BN¹¹⁺ at a bond length of 0.15: finding a lower bound with a short, complete proof

An electron moves around two fixed nuclei on the z axis: A, of charge 7, at z = −0.075, and B, of charge 5, at z = 0.075. Its distances are a from A and b from B. E is the ground-state energy. In atomic units, without the constant Coulomb energy between A and B,
  H = −∇²/2 + V, with V = −7/a − 5/b.
A large variational calculation gives a computed E, which guides the searches but is not used in the proofs. The task is to prove a lower bound without a basis set, and to find an upper bound.

Use the prolate spheroidal coordinates λ = 20(a + b)/3 and μ = 20(a − b)/3, and let p = λ² − μ², so that λ ≥ 1, −1 ≤ μ ≤ 1 and V = 80μ/(3p) − 160λ/p. The lowest state is unique and has no nodes, so it is a function of λ and μ. With Δ = ∇²,
  |∇λ|² = 1600(λ² − 1)/(9p), |∇μ|² = 1600(1 − μ²)/(9p), ∇λ·∇μ = 0, Δλ = 3200λ/(9p), Δμ = −3200μ/(9p).

The local energy of φ = exp(−S) is
  W = Hφ/φ = V + ΔS/2 − |∇S|²/2.
For any state ψ of this form, integration by parts gives ⟨ψ|H − W|ψ⟩ = ∫|∇ψ − ψ∇φ/φ|²/2 ≥ 0, so E ≥ inf W (Barta's inequality). Here S must be finite inside the region. It may have cusps, but no kink across a surface, which would add a delta function to W. To be checked by hand, the proof must be short, so allow at most 15 terms in the numerator of W minus a constant, as one fraction in λ and μ. Limits are for ε → 0⁺. Proved bounds are rounded outwards, the window comes from the printed bounds, and its percentage is rounded up.

A beam search adds simple terms to S one at a time, within that limit, with constants sized from the variational calculation. At each step it keeps up to three forms of S, judged by their gap to the computed E and the length of the numerator, and in all it tries about 70. The steps below retrace the winning form, and show in hindsight that all but the last fall short of the final bound. Each new term is compared with others that are picked afterwards, from those that do clearly worse, or from the best few of those that are too long for the search.

Start with S = αλ + βμ, for which
  W = −800α²(λ² − 1)/(9p) − 800β²(1 − μ²)/(9p) + 160(10α − 9)λ/(9p) + 80(3 − 20β)μ/(9p).
A search over simple configurations finds a few that bound inf W from above.
  At λ = 2, μ = 1 (on the axis, 0.075 from B), W is W₁ = −800α²/9 + 3200α/27 − 1600β/27 − 880/9.
  At λ = 2, μ = −1 (on the axis, 0.075 from A), W is W₂ = −800α²/9 + 3200α/27 + 1600β/27 − 1040/9.
So inf W ≤ W₁/2 + W₂/2 = −800α²/9 + 3200α/27 − 320/3 = −5440/81 − 800(3α − 2)²/81. Whatever the coefficients, that is at most −67.

Some candidates for a term γf, with all the coefficients optimized (computed):
  f | terms in the numerator | best γ | inf W
  μ² | 7 | −0.10 | −56.3
  ln(3 + μ) | 11 | 1.9 | −58.3
  μ²/(5 + λ) | 24 | −0.72 | −56.6
  μ²/λ | 13 | −0.18 | −61.9
  μ⁶ | 11 | −0.030 | −63.4
The winning form has f = μ², for which Δf = 3200(1 − 3μ²)/(9p), so that S = αλ + βμ + γμ² and
  W = 1600γ(1 − μ²)/(9p) − 800α²(λ² − 1)/(9p) + 160(10α − 9)λ/(9p) + 80(3 − 20β)μ/(9p) − 3200γμ²/(9p) − 800(1 − μ²)(β + 2γμ)²/(9p).
A search over simple configurations finds a few that bound inf W from above.
  At λ = 2, μ = −0.5 (0.11 from A), W is W₁ = −640α²/9 − 160β²/9 + 320βγ/9 − 160γ²/9 + 2560α/27 + 640β/27 + 320γ/27 − 800/9.
  At λ = 2, μ = 1 (on the axis, 0.075 from B), W is W₂ = −800α²/9 + 3200α/27 − 1600β/27 − 3200γ/27 − 880/9.
So inf W ≤ 5W₁/6 + W₂/6 = −2000α²/27 − 400β²/27 + 800βγ/27 − 400γ²/27 + 8000α/81 + 800β/81 − 800γ/81 − 2440/27 = −4520/81 − 2000(3α − 2)²/243 − 400(3β − 3γ − 1)²/243. Whatever the coefficients, that is at most −55.8.

Some candidates for a term δf, with all the coefficients optimized (computed):
  f | terms in the numerator | best δ | inf W
  ln(5 + λ − μ) | 21 | −0.37 | −55.93
  ln(λ) | 9 | −0.054 | −55.28
  λμ | 11 | no gain (meaning under about 1% of what is left to gain)
  ln(2 + μ) | 13 | −0.10 | −55.96
  ln(0.3 + μ²) | 15 | −0.0033 | −56.22
  ln(2 − μ) | 13 | 0.11 | −56.09
  λμ² | 13 | no gain
Another candidate within the limit, ln(1 + λ), does better at this step. But the winning form has f = ln(λ), for which Δf = 1600(1/λ² + 1)/(9p), so that S = αλ + βμ + γμ² + δ ln(λ) and
  W = −800δ(λ² − 1)/(9λ²p) + 1600γ(1 − μ²)/(9p) + 1600δ/(9p) + 160(10α − 9)λ/(9p) + 80(3 − 20β)μ/(9p) − 3200γμ²/(9p) − 800(δ/λ + α)²(λ² − 1)/(9p) − 800(1 − μ²)(β + 2γμ)²/(9p).
A search over simple configurations finds a few that bound inf W from above.
  At λ = 1, μ = −0.5 (between A and B, 0.038 from A), W is W₁ = −800β²/9 + 1600βγ/9 − 800γ²/9 + 6400α/27 + 3200β/27 + 1600γ/27 + 6400δ/27 − 2080/9.
  At λ = 2, μ = −0.5 (0.11 from A), W is W₂ = −640α²/9 − 640αδ/9 − 160β²/9 + 320βγ/9 − 160γ²/9 − 160δ²/9 + 2560α/27 + 640β/27 + 320γ/27 + 800δ/27 − 800/9.
  At λ = 3, μ = 1 (on the axis, 0.15 from B), W is W₃ = −800α²/9 − 1600αδ/27 − 800δ²/81 + 200α/3 − 200β/9 − 400γ/9 + 1000δ/81 − 170/3.
  At λ = 2, μ = 1 (on the axis, 0.075 from B), W is W₄ = −800α²/9 − 800αδ/9 − 200δ²/9 + 3200α/27 − 1600β/27 − 3200γ/27 + 1000δ/27 − 880/9.
So inf W ≤ W₁/10 + 25W₂/46 + 136W₃/575 + 3W₄/25 = −14560α²/207 − 39328αδ/621 − 1280β²/69 + 2560βγ/69 − 1280γ²/69 − 27320δ²/1863 + 65344α/621 + 2560β/207 − 2560γ/207 + 87880δ/1863 − 11104/115, which is concave. Whatever the coefficients, that is at most −55.11.

Some candidates for a term ηf, with all the coefficients optimized (computed):
  f | terms in the numerator | best η | inf W
  ln(2 + λ) | 19 | −0.14 | −55.08
  λ² | 11 | no gain
  μ⁵ | 14 | −0.0036 | −55.07
  1/λ | 11 | −0.037 | −55.04
  ln(2 + μ) | 19 | −0.10 | −54.92
Another candidate within the limit, ln(1 + λ), does better at this step. But the winning form has f = 1/λ, for which Δf = −3200/(9λ³p), so that S = αλ + βμ + γμ² + δ ln(λ) + η/λ.
The optimum has α ≈ 0.780, β ≈ 0.165, γ ≈ −0.101, δ ≈ −0.103 and η ≈ −0.0369. To leave room to round the coefficients, aim for E ≥ −55.1.

Round the coefficients to fractions one at a time, optimizing the rest again. Repeat with larger denominators, and keep the shortest proof found. With S = 0.78λ + 0.166μ − 0.102μ² − 0.102 ln(λ) − 0.036/λ,
  p(V + 55.1) = 551λ²/10 − 160λ + 80μ/3 − 551μ²/10
  pΔS/2 = 32/(5λ³) − 136/(15λ²) − 136/15 + 416λ/3 − 272/15 − 1328μ/45 + 272μ²/5
  p|∇S|²/2 = 800(9/(250λ²) − 51/(500λ) + 39/50)²(λ² − 1)/9 + 800(1 − μ²)(83/500 − 51μ/250)²/9
The variables separate, as p(W + 55.1) = F + G with
  F = 72/(625λ⁴) + 3592/(625λ³) − 6122/(1875λ²) − 8432/(625λ) + 73306/1875 − 2696λ/375 + 51λ²/50
  G = −272/15 − 128μ/45 − 7μ²/10 − 800(1 − μ²)(83/500 − 51μ/250)²/9
Numerically, F is lowest near λ = 1.22, at 21.81, and G near μ = −0.45, at −21.71. As p > 0, it is enough to prove F ≥ 21.76 and G ≥ −21.76.
Clearing the denominators of F,
  N = 3750λ⁴(F − 21.76) = 432 + 21552λ − 12244λ² − 50592λ³ + 65012λ⁴ − 26960λ⁵ + 3825λ⁶
Put λ = 1 + w, with w ≥ 0. Then
  N = 1025 − 6514w + 13827w² + 16356w³ − 12413w⁴ − 4010w⁵ + 3825w⁶
Rounding each coefficient down gives N ≥ 100Q, where
  Q = 10 − 66w + 130w² + 160w³ − 130w⁴ − 41w⁵ + 38w⁶
    Its terms come closest to cancelling near w = 1.7, so try simple squares, including some that are small there, and choose among them by linear programming:
    = 4w⁴(5 − 3w)² + 5(2 − 9w + 4w²)²/2 + w(5 − 23w + 12w²)²/2 + 23w/2 + 5w²/2 + 31w³/2 + 6w⁴ + 7w⁵ + 2w⁶
Clearing the denominators of G,
  M = 11250(21.76 + G) = 13244 + 35728μ − 21935μ² − 67728μ³ + 41616μ⁴
Put μ = 2v − 1, with 0 ≤ v ≤ 1. Then
  M = 64925 − 580100v + 1723780v² − 1873536v³ + 665856v⁴ = 100(150 + 19v)(2 − 9v + 7v²)² + 4766(1 − 5v + 4v²)² + 2(1 − v)(69 + 49v + 46550v⁴) + 21 + 4v³ + 900v⁴
In the final forms, every term is a product of squares and of factors that are nonnegative in the allowed ranges, so W ≥ −55.1 everywhere, and E ≥ −55.1.

For an upper bound, try ψ = P exp(−S), with S = αλ and P a polynomial. With the parameters optimized (computed), a constant polynomial gives −53.871.
For one more term in it, 10 candidates are tried. The best, and a few of those that do clearly worse, would give:
  λ: −53.882
  λμ: −54.174
  λμ²: −54.003
  μ: −54.358
Keep μ.
The other nine are tried for the next term, and are listed in the same way:
  μ²: −54.556
  λ²: −54.366
  λ²μ²: −54.407
  μ⁴: −54.512
Keep μ².

Take S = 11λ/15 and P = 17 − 3μ + 2μ². By the variational principle E ≤ ⟨WP² + |∇P|²/2⟩/⟨P²⟩, where ⟨X⟩ is the mean of X with weight exp(−2S). Here
  W = V + ΔS/2 − |∇S|²/2 = 16(242 − 150λ + 135μ − 242λ²)/(81p)
  P² = 289 − 102μ + 77μ² − 12μ³ + 4μ⁴
  |∇P|²/2 = 800(9 − 24μ + 7μ² + 24μ³ − 16μ⁴)/(9p)
The volume element is proportional to λ² − μ², with μ from −1 to 1 and λ from 1 to ∞. Every integrand is then a polynomial times exp(−kλ), and the integrals Aₙ of λⁿ exp(−kλ) obey Aₙ = A₀ + nAₙ₋₁/k.
With the exact means, ⟨P²⟩ ≈ 313.0514 and ⟨WP² + |∇P|²/2⟩ ≈ −17078.20, which proves E ≤ −54.553.

Together, −55.1 ≤ E ≤ −54.553, a window of 0.547. The continuum starts at 0, so the state is bound, and the window is at most 1.1% of its binding energy.